Ground-state bootstrap of a double well coupled to two harmonic modes

On the whole of ℝ³, with ħ = 1, H = ½(p_x² + p_y² + p_z²) + V and
  V = 0.5(x² − 1)² − 0.5x + 0.25(y − x²/2)² + 0.5(z − x²/4)².
Bound the ground energy E₀ on both sides.

Bounds, including derived ones, are rounded outwards (lower ones down, upper ones up). Widths and growth factors come from the printed numbers, and keep two significant digits.

Expanded, V = 0.59375x⁴ − 0.25x²y − 0.25x²z − x² + 0.25y² + 0.5z² − 0.5x + 0.5. The partial derivatives of V are
  V_x = 2.375x³ − 0.5xy − 0.5xz − 2x − 0.5
  V_y = −0.25x² + 0.5y
  V_z = −0.25x² + z
Stationarity, ⟨[H, O]⟩ = 0, gives
  O = xp_x: ⟨p_x²⟩ = 2.375⟨x⁴⟩ − 0.5⟨x²y⟩ − 0.5⟨x²z⟩ − 2⟨x²⟩ − 0.5⟨x⟩
  O = yp_y: ⟨p_y²⟩ = −0.25⟨x²y⟩ + 0.5⟨y²⟩
  O = zp_z: ⟨p_z²⟩ = −0.25⟨x²z⟩ + ⟨z²⟩
  O = p_x: 2.375⟨x³⟩ − 0.5⟨xy⟩ − 0.5⟨xz⟩ − 2⟨x⟩ − 0.5 = 0
  O = p_y: −0.25⟨x²⟩ + 0.5⟨y⟩ = 0
So E₀ = ⟨ε⟩, with ε = 1.78125x⁴ − 0.625x²y − 0.625x²z − 2x² + 0.5y² + z² − 0.75x + 0.5.

Every state has ⟨O†O⟩ ≥ 0, and the ground state also has ⟨O†[H, O]⟩ ≥ 0, as O cannot lower its energy. For O = ∂_x + W, with a polynomial W, these are ⟨P⟩ ≥ 0 and ⟨N⟩ ≥ 0, where
  P = xV_x + W² − W_x, N = ½V_xx − 2WV_x + 0.5|∇W|², and likewise in the other variables.

From below:
  O = ∂_x − 0.52 + 0.36x − 0.04y − 0.04z + 0.47x²: P₁ = 2.5959x⁴ + 0.3384x³ − 0.5376x²y − 0.5376x²z − 2.3592x² − 0.0288xy − 0.0288xz + 0.0016y² + 0.0032yz + 0.0016z² − 1.8144x + 0.0416y + 0.0416z − 0.0896
  O = ∂_y − 0.03 + 0.02x + 0.69y − 0.32x²: P₂ = 0.1024x⁴ − 0.0128x³ − 0.6916x²y + 0.0196x² + 0.0276xy + 0.9761y² − 0.0012x − 0.0414y − 0.6891
  O = ∂_z − 0.02 + 0.01x + 0.98z − 0.23x²: P₃ = 0.0529x⁴ − 0.0046x³ − 0.7008x²z + 0.0093x² + 0.0196xz + 1.9604z² − 0.0004x − 0.0392z − 0.9796
  ε − 0.5P₁ − 0.5P₂ − 0.5P₃ = 0.40565x⁴ − 0.1605x³ − 0.0104x²y − 0.0058x²z − 0.83485x² + 0.0006xy + 0.0046xz + 0.01115y² − 0.0016yz + 0.019z² + 0.158x − 0.0001y − 0.0012z + 1.37915
This equals 0.9 + vᵀGv, where the positive pivots of G's Gaussian elimination show that it is a sum of squares:
  v = (z, y, x², x, 1), G = [0.019, −0.0008, −0.0029, 0.0023, −0.0006; −0.0008, 0.01115, −0.0052, 0.0003, −0.00005; −0.0029, −0.0052, 0.40565, −0.08025, −0.43; 0.0023, 0.0003, −0.08025, 0.02515, 0.079; −0.0006, −0.00005, −0.43, 0.079, 0.47915], pivots ≈ 0.019, 0.011, 0.40, 0.0091, 0.016
Hence E₀ ≥ 0.9.

From above:
  O = ∂_x + 2.2x: N₄ = −10.45x⁴ + 2.2x²y + 2.2x²z + 12.3625x² + 2.2x − 0.25y − 0.25z + 1.42
  O = ∂_y + 0.7y: N₅ = 0.35x²y − 0.7y² + 0.495
  O = ∂_z + z: N₆ = 0.5x²z − 2z² + 1
  −ε − 0.18N₄ − 0.73N₅ − 0.51N₆ − 0.11V_x + 0.04V_y + 0.02V_z = 0.09975x⁴ − 0.26125x³ − 0.0265x²y − 0.026x²z − 0.24025x² + 0.055xy + 0.055xz + 0.011y² + 0.02z² + 0.574x + 0.065y + 0.065z − 1.57195
This equals −2.08 + vᵀGv:
  v = (z, y, x², x, 1), G = [0.02, 0, −0.013, 0.0275, 0.0325; 0, 0.011, −0.01325, 0.0275, 0.0325; −0.013, −0.01325, 0.09975, −0.130625, −0.22; 0.0275, 0.0275, −0.130625, 0.19975, 0.287; 0.0325, 0.0325, −0.22, 0.287, 0.50805], pivots ≈ 0.020, 0.011, 0.075, 0.0090, 0.014
Hence E₀ ≤ 2.08.

Give weight 1 to x and weight 2 to y, z and each momentum. Both conditions, for all O up to a total weight, and stationarity, for products of two such O, form a semidefinite program in the moments. Its least and greatest ⟨H⟩ bound E₀, and its duals are checked exactly. The width between the bounds is relative to the zero-point energy, E₀ − min V ≈ 1.83.

constraints | free moments | lower | upper | width | seconds
⟨V⟩ with position moments only | 13 | −0.5281 | none | — | 0.01
weight 2, without ⟨O†[H, O]⟩ ≥ 0 | 9 | 0.94 | none | — | 0.01
weight 2 (8 operators) | 10 | 0.94 | 1.81 | 0.48 | 0.03
weight 3 (14 operators) | 28 | 1.275 | 1.395 | 0.066 | 0.07
weight 4 (35 operators) | 60 | 1.2973928 | 1.297428 | 1.9×10⁻⁵ | 0.8
weight 5 (56 operators) | 136 | 1.29739648 | 1.29739659 | 6.0×10⁻⁸ | 5

Trial states give E₀ ≤ 1.313 (Hartree product) and E₀ ≤ 1.29739653 (24 oscillator states a variable). The bootstrap's upper bound passes the first at weight 4.

With constraints left out at weight 4, each bound's distance from the opposite end of the best interval, [1.29739648, 1.29739653], grows by the factor in brackets:

restriction | lower | upper
momenta appear in no product | 1.268 (×7900) | 1.78 (×15000)
no product of two momenta | 1.2962 (×320) | 1.2996 (×70)
⟨O†O⟩ only without momenta | 1.253 (×12000) | 1.320 (×720)
⟨O†[H, O]⟩ ≥ 0 only to weight 3, stationarity kept | 1.2897 (×2100) | 1.389 (×2900)
⟨O†O⟩ only to weight 3 | 1.29677 (×170) | 1.3020 (×150)

The same constraints bound other means. The further columns are uncertified.

mean of | certified at weight 4 | a loose optimum at weight 2, without ⟨O†[H, O]⟩ ≥ 0 | Hartree product state
x | [0.57741, 0.57752] | 0.10 | 0.57
y | [0.37951, 0.37955] | 0.54 | 0.37
z | [0.18975, 0.18978] | 0.27 | 0.19
x² | [0.75903, 0.75910] | 1.09 | 0.74
y² | [0.87642, 0.87646] | 1.01 | 0.84
z² | [0.54439, 0.54440] | 0.58 | 0.53
xy | [0.27912, 0.27917] | 0.12 | 0.21
yz | [0.08641, 0.08643] | 0.15 | 0.069
xz | [0.14625, 0.14628] | 0.067 | 0.10

The covariance of x and y is in [0.05992, 0.06004], so they are correlated. The variance of z is at least 0.508, so the dipole sum rule makes its polarizability at least 4 × 0.508² ≥ 1.032. The harmonic approximation min V + ½Σω, with min V ≈ −0.528 and ω ≈ 0.66, 0.97, 2.53, gives 1.552, which is provably too high.